Delsarte–Yudin bounds for 36 pure states on ℂP² with the Riesz repulsion 1/r⁶

N = 36 pure states of a system with 3 levels act as classical particles. Unit vectors x and y have the distance r = √(1 − |⟨x,y⟩|²). The energy E sums 1/r⁶ over all 630 pairs, and E₀ is its minimum.

Bounds are rounded outwards (lower ones down, upper ones up). Gaps come from the printed bounds, and shares of the gap are rounded so that they add up.

With t = |⟨x,y⟩|², a pair has f(t) = 1/(1 − t)³. The zonal polynomials of ℂP² are P₁ = (3t − 1)/2, P₂ = (10t² − 8t + 1)/3, P₃ = (35t³ − 45t² + 15t − 1)/4, P₄ = (126t⁴ − 224t³ + 126t² − 24t + 1)/5, … By the addition theorem, each structure factor S_k = 1 + (1/18) Σ_pairs P_k(t) is a sum of squares. For h = Σ c_k P_k,
E = 648 c₀ − 18 h(1) + Σ_pairs (f − h) + 18 Σ_(k≥1) c_k S_k,
so E₀ ≥ 648 c₀ − 18 h(1) if h ≤ f and c₁, c₂, … ≥ 0.

Where should h touch f? The uniform moments are ⟨t^j⟩ = 1/3, 1/6, 1/10, 1/15, … If S₁ to S_m vanished, a particle's 35 partners would have Σ t^j = 36⟨t^j⟩ − 1 = 11, 5, 13/5, 7/5, … up to j = m. Rule m, the Gauss or Radau quadrature for these sums, puts w partners at each root t of a polynomial. As f's derivatives are nonnegative, its Hermite interpolant there is an h ≤ f. Each has c_k ≥ 0, and proves E₀ ≥ 18 Σ w f. The last column is the rule's own 1 + Σ w P_(m+1)(t), which no real configuration can make negative. All entries are calculated from the unrounded t and w.
m | polynomial | t (w) | f(t) | lower bound | S_(m+1)
1 | 35t − 11 | 11/35 (35) | 3.101 | 1953 | −5.1
2 | t(11t − 5) | 0 (10.8), 5/11 (24.2) | 1.000, 6.162 | 2878 | −2.9
3 | 15t² − 10t + 1 | 0.123 (19.08), 0.544 (15.92) | 1.480, 10.56 | 3533.3 | 0
The rule for m = 4 is the same. Rule 3 has S₅ = 3.5, S₆ = 0.25, S₇ = 0, S₈ = 1.6, S₉ = 0.96, and nothing negative up to k = 16, so by duality those degrees add nothing.

For an explicit h of degree 3, round the nodes to 0.1, 0.1, 0.55, 0.55 (doubled where h is tangent). Calculated unrounded and shown to 4 decimals, f's divided differences are
order 0: 1.3717, 1.3717, 10.9739, 10.9739
order 1: 4.5725, 21.3382, 73.1596
order 2: 37.2572, 115.1586
order 3: 173.1142
h = 1.3717 + 4.5725(t − 0.1) + 37.2572(t − 0.1)² + 173.1142(t − 0.1)²(t − 0.55)
= 0.3349 + 17.8947t − 92.5785t² + 173.1142t³
= 8.1815 + 31.8003 P₁ + 38.9991 P₂ + 19.7845 P₃.
Here f − h = (t − 0.1)²(t − 0.55)² f⁽⁴⁾(ξ)/24 ≥ 0, h(1) = 98.7654 and E₀ ≥ 3523.

The best of 1000 numerical descents has, numerically, the same distances around every particle. Its pairs lie at t = 0.058 (×18), 0.106 (×144), 0.125 (×72), 0.139 (×72), 0.201 (×36), 0.471 (×36), 0.527 (×144), 0.548 (×36), 0.596 (×72), where f = 1.196, 1.398, 1.495, 1.567, 1.962, 6.759, 9.426, 10.83, 15.22 (at the unrounded t). Its verified energy gives 3533.3 ≤ E₀ ≤ 3600.4. Relative to the upper bound, the gap is 46% at degree 1, 20% at 2 and 1.9% at 3.

Of the remaining gap of 67.1, Σ (f − h) supplies 99.9% (all shares are uncertified, and from unrounded values). Here the trial's pairs are assigned to the relaxed optimum's nearest shell in t:
r | partners, relaxed | partners, trial | share of gap
0.675 | 15.9 | 16 | 77.3%
0.937 | 19.1 | 19 | 22.6%
The S_k supply 0.1%. Forbidding P_k at degree 3 adds the last column to the relative gap. A 0 means zero within the solvers' tolerance.
k | c_k | relaxed S_k | trial S_k | share of gap | loss
1 | 31.6 | 0 | 0 | 0% | 76%
2 | 38.1 | 0 | 0 | 0% | 44%
3 | 20.2 | 0 | 0.00018 | 0.1% | 18%

No slack term can exceed the gap, so a ground state has every r ≥ 0.45 (by interval bounds on the last f − h; the trial's least is 0.635) and S₁ ≤ 67.1/(18c₁) ≤ 0.12.